A renormalized lower bound for the spin-½ Heisenberg J₁–J₂ chain

Each site n ∈ ℤ has a spin Sₙ of length ½ (ħ = 1), and

H = Σₙ [Sₙ·Sₙ₊₁ + 0.1 Sₙ·Sₙ₊₂].

Bound the ground-state energy per site, e, by consistent marginals that a matrix-product tensor compresses.

Bounds are rounded outwards (lower ones down, upper ones up). Gaps come from the printed numbers.

Turning every second spin by π about y makes the summand −SˣₙSˣₙ₊₁ + SʸₙSʸₙ₊₁ − SᶻₙSᶻₙ₊₁ + 0.1 (SˣₙSˣₙ₊₂ + SʸₙSʸₙ₊₂ + SᶻₙSᶻₙ₊₂), and all below is in that frame. Take the matrix-product state with A(↑) = [[5, −1], [−1, 0]] and A(↓) = [[2, 3], [3, 0]]. On the entries 11, 12, 22 of a symmetric M, its transfer map M → ΣAMAᵀ is [[29, 2, 10], [1, 10, 0], [10, 0, 0]], with leading eigenvalue 32.20. Contracting with the fixed point [[0.763, 0.034], [0.034, 0.237]] (shown rounded) on both sides gives ⟨SˣₙSˣₙ₊₁⟩ = 0.1606, ⟨SʸₙSʸₙ₊₁⟩ = −0.1267, ⟨SᶻₙSᶻₙ₊₁⟩ = 0.1379, ⟨SˣₙSˣₙ₊₂⟩ = 0.0866, ⟨SʸₙSʸₙ₊₂⟩ = 0.0393 and ⟨SᶻₙSᶻₙ₊₂⟩ = 0.0537, so e ≤ −0.4072. Bond dimension χ = 48 gives e ≤ −0.4253. The best product state found has −0.2250, which puts the correlation energy at about 0.2003. Gaps to −0.4253, in brackets below, are fractions of that.

Minimizing the energy over density matrices of a window whose left and right marginals agree gives e ≥ −0.47501 on 3 sites (25%), −0.47501 on 4 (25%), −0.447 on 5 (11%), −0.447 on 6 (11%), −0.438 on 7 (6.3%) and −0.438 on 8 (6.3%), the last in 18 s.

Beyond six sites, keep only ω = (1⊗W⊗1)ρ(1⊗W⊗1)ᵀ, of side 4χ², where W sends the inner spins to the product of their matrices: ↑↑ → [[26, −5], [−5, 1]], ↑↓ → [[7, 15], [−2, −3]], ↓↑ → [[7, −2], [15, −3]], ↓↓ → [[13, 6], [6, 9]], and so on. If R and L multiply in one more spin's matrix on the right and on the left, the next length's ω′ ⪰ 0 has tr_right ω′ = (1⊗R)ω(1⊗R)ᵀ and tr_left ω′ = (L⊗1)ω(L⊗1)ᵀ. The state is also averaged over the rotation by π about z and the rotation by π about x, which the six-site ρ must respect. The true state meets all these conditions whatever the tensor, so each entry below is a lower bound on e. A column ends when it stalls, closes the gap or reaches a preset length.

sites | side of ρ | the tensor above | a χ = 3 tensor with energy −0.4199 | a χ = 4 tensor with energy −0.4234
8 | 256 | −0.438 (6.3%), 0.1 s | −0.438 (6.3%), 0.5 s | −0.438 (6.3%), 3 s
12 | 4096 | −0.4336 (4.1%), 0.3 s | −0.4307 (2.7%), 1 s | −0.4306 (2.6%), 19 s
16 | 65536 | −0.4333 (4.0%), 0.4 s | −0.4287 (1.7%), 2 s | −0.4284 (1.5%), 32 s
24 | 2²⁴ | −0.4333 (4.0%), 0.7 s | −0.4278 (1.2%), 5 s | −0.4270 (0.85%), 57 s
32 | 2³² | not run | −0.4276 (1.1%), 7 s | not run

Compression leaves a gap of 0.0017 at best in this table, 7.5 times smaller than the 0.0127 of eight full sites. A random χ = 2 tensor gives −0.4329 (3.8%) on 12 sites, which beats the tensor above there. Altogether −0.4270 ≤ e ≤ −0.4253. The lower bound comes from the table's entry for 24 sites and χ = 4, and the upper from the state with χ = 48, by separate certificates that are not printed.

uncertified mean, in the turned frame | optimum on 24 sites, χ = 4 | a trial state of large χ
SˣₙSˣₙ₊₁ | 0.1482 | 0.1476
SʸₙSʸₙ₊₁ | −0.1481 | −0.1476
SᶻₙSᶻₙ₊₁ | 0.1481 | 0.1476
SˣₙSˣₙ₊₂ | 0.0586 | 0.0579
SʸₙSʸₙ₊₂ | 0.0584 | 0.0579
SᶻₙSᶻₙ₊₂ | 0.0585 | 0.0579